Seven strictly correlated electrons in a power-law cloud with a super-Gaussian core

In continuous three-dimensional space, seven electrons have a density ρ that is the sum of a part ∝ exp(−r³), holding 1, and a part ∝ (1 + r²/16)⁻⁵, holding 6. Pairs at distance d repel with w = 1/d. V is the least mean repulsion of any plan, a joint distribution of the 7 positions with density ρ.

Bounds on V and on integrals are rounded outwards (lower ones down, upper ones up), and percentages come from the printed numbers unless stated otherwise. The tangent's constant term is rounded down.

For a closed-form bound, project each position stereographically to a unit vector X in four dimensions, with r = 1.9 on the equator. Then 1/d = cc′/|X − X′| for c² = 3.8/(3.61 + r²). By its tangent in |X − X′|² near 1.55², 1/|X − X′| is at least 0.6991 + 0.2685 X·X′. The pair sums are squares of Σc and ΣcX less self-terms, and a mean square is at least the squared mean. With ∫ρc ≥ 4.714, ∫ρc² ≤ 3.449 and |∫ρcX| ≥ 0.38, this gives V ≥ ½[0.6991(4.714² − 3.449) + 0.2685(0.38² − 3.449)] ≥ 6.11.

Upper bounds. The mean number N(r) within r is 1, 2, … at r = 0.974, 1.43, 1.93, 2.44, 3.04, 3.95. Cut ρ into 1400 thin shells of equal weight, deal them into 200 equally likely configurations, optimize each one's angles and rotate it at random. Placing electrons at N(r) = t, 1 + t, 2 + t, … for 0 < t < 1 gives V ≤ 6.2878, the zigzag t, 2 − t, 2 + t, 4 − t, 4 + t, … gives 6.2428, and annealing the deal gives 6.2368 (3 s).

Lower bounds. Suppose w ≥ g = u(r) + u(r′) + Σ_{l≤L} K_l(r, r′) P_l(cos θ) at all radii and mutual angles θ, where each kernel K_l is positive semidefinite. Summed over all pairs and self-pairs, its term is a sum of squared multipole moments, which average at least those of ρ (zero for l > 0). So V ≥ 6∫ρu + ½∬ρρK₀ − ½Σ∫ρK_l(r, r). A semidefinite program finds g in 18 radial splines, and interval arithmetic checks it everywhere, lowering it slightly where needed. Gaps to the best plan are relative to its repulsion:
L | unknowns | V ≥ | gap | time | g at r = r′ = 2.2
0 | 171 | 5.0392 | 19% | 4 s | 0.227
1 | 342 | 6.1417 | 1.5% | 8 s | 0.317 + 0.118 cos θ
2 | 513 | 6.2242 | 0.20% | 10 s | 0.341 + 0.154 cos θ + 0.040 P₂
3 | 684 | no gain | 0.20% | 13 s | 0.341 + 0.154 cos θ + 0.040 P₂
4 | 855 | no gain | 0.20% | 18 s | 0.341 + 0.154 cos θ + 0.040 P₂
Terms of g under 0.0005 in size are left out.

So 6.2242 ≤ V ≤ 6.2368. What follows is uncertified. In the best plan, multipole fluctuations account for 21% of the unrounded gap (l = 1) and 21% (l = 2). The rest is any other l, w − g on the plan's pairs, and discretization.

The bound's derivative approximates the Kantorovich potential v = δV/δρ; a trap −v would balance the repulsion. The last three columns are averages over the best plan, for an electron at r and for the count within r:
r | N(r) | ρ | v − v(6) | r² × outward force | distance to nearest neighbour | count's variance
0.52 | 0.20 | 0.32 | 1.96 | 0.11 | 1.9 | 0.16
0.78 | 0.59 | 0.25 | 1.84 | 0.31 | 1.8 | 0.24
1.1 | 1.28 | 0.15 | 1.67 | 0.70 | 1.8 | 0.20
1.4 | 1.93 | 0.084 | 1.50 | 1.15 | 1.9 | 0.45
1.7 | 2.53 | 0.055 | 1.33 | 1.63 | 2.1 | 0.32
2 | 3.13 | 0.040 | 1.16 | 2.10 | 2.3 | 0.56
2.3 | 3.73 | 0.029 | 1.01 | 2.53 | 2.4 | 0.24
2.7 | 4.46 | 0.019 | 0.833 | 3.03 | 2.7 | 0.60
3.1 | 5.08 | 0.012 | 0.677 | 3.48 | 3.0 | 0.56
3.7 | 5.78 | 0.0055 | 0.480 | 4.03 | 3.4 | 0.23
4.6 | 6.40 | 0.0018 | 0.250 | 4.60 | 4.1 | 0.24
6 | 6.80 | 0.00034 | 0 | 5.16 | 5.2 | 0.16

How closely the rounded series for g follow w at r = r′ = 2.2:
θ | w | L = 1 | L = 2 | L = 4
15° | 1.741 | 0.431 | 0.526 | 0.526
30° | 0.878 | 0.419 | 0.499 | 0.499
45° | 0.594 | 0.400 | 0.460 | 0.460
60° | 0.455 | 0.376 | 0.413 | 0.413
75° | 0.373 | 0.348 | 0.365 | 0.365
90° | 0.321 | 0.317 | 0.321 | 0.321
105° | 0.286 | 0.286 | 0.285 | 0.285
120° | 0.262 | 0.258 | 0.259 | 0.259
150° | 0.235 | 0.215 | 0.233 | 0.233
180° | 0.227 | 0.199 | 0.227 | 0.227

Each program's dual is a relaxed pair distribution. In any plan 7 + 2⟨Σ_{i<j} P_l(cos θ)⟩ is a mean square, but these distributions need to keep it nonnegative only for l ≤ L:
l | L = 1 | L = 2 | L = 4 | plan
1 | 0.4 | 0.2 | 0.2 | 0.5
2 | −9 | 1.8 | 1.7 | 0.7
3 | 15 | 4 | 3 | 2.1
4 | 15 | 19 | 19 | 19
5 | 0.3 | 0.6 | −0.02 | 1.7
6 | 4 | 11 | 10 | 9

Some of the plan's configurations, as radii and angles from the outermost, with their repulsion before rounding:
7.3 at 0°, 2.6 at 107°, 2.4 at 105°, 2.4 at 102°, 2.1 at 89°, 1.3 at 11°, 0.41 at 179°: repulsion 6.09
4.0 at 0°, 3.5 at 102°, 3.2 at 99°, 1.9 at 84°, 1.6 at 80°, 1.5 at 178°, 0.60 at 52°: repulsion 6.35
5.0 at 0°, 3.2 at 105°, 3.0 at 101°, 2.0 at 83°, 1.8 at 79°, 1.2 at 177°, 0.73 at 38°: repulsion 6.28
5.5 at 0°, 3.1 at 108°, 2.9 at 103°, 2.1 at 85°, 1.8 at 78°, 1.0 at 177°, 0.84 at 34°: repulsion 6.22
4.9 at 0°, 3.7 at 117°, 2.8 at 100°, 2.3 at 91°, 1.4 at 68°, 1.1 at 177°, 0.93 at 49°: repulsion 6.22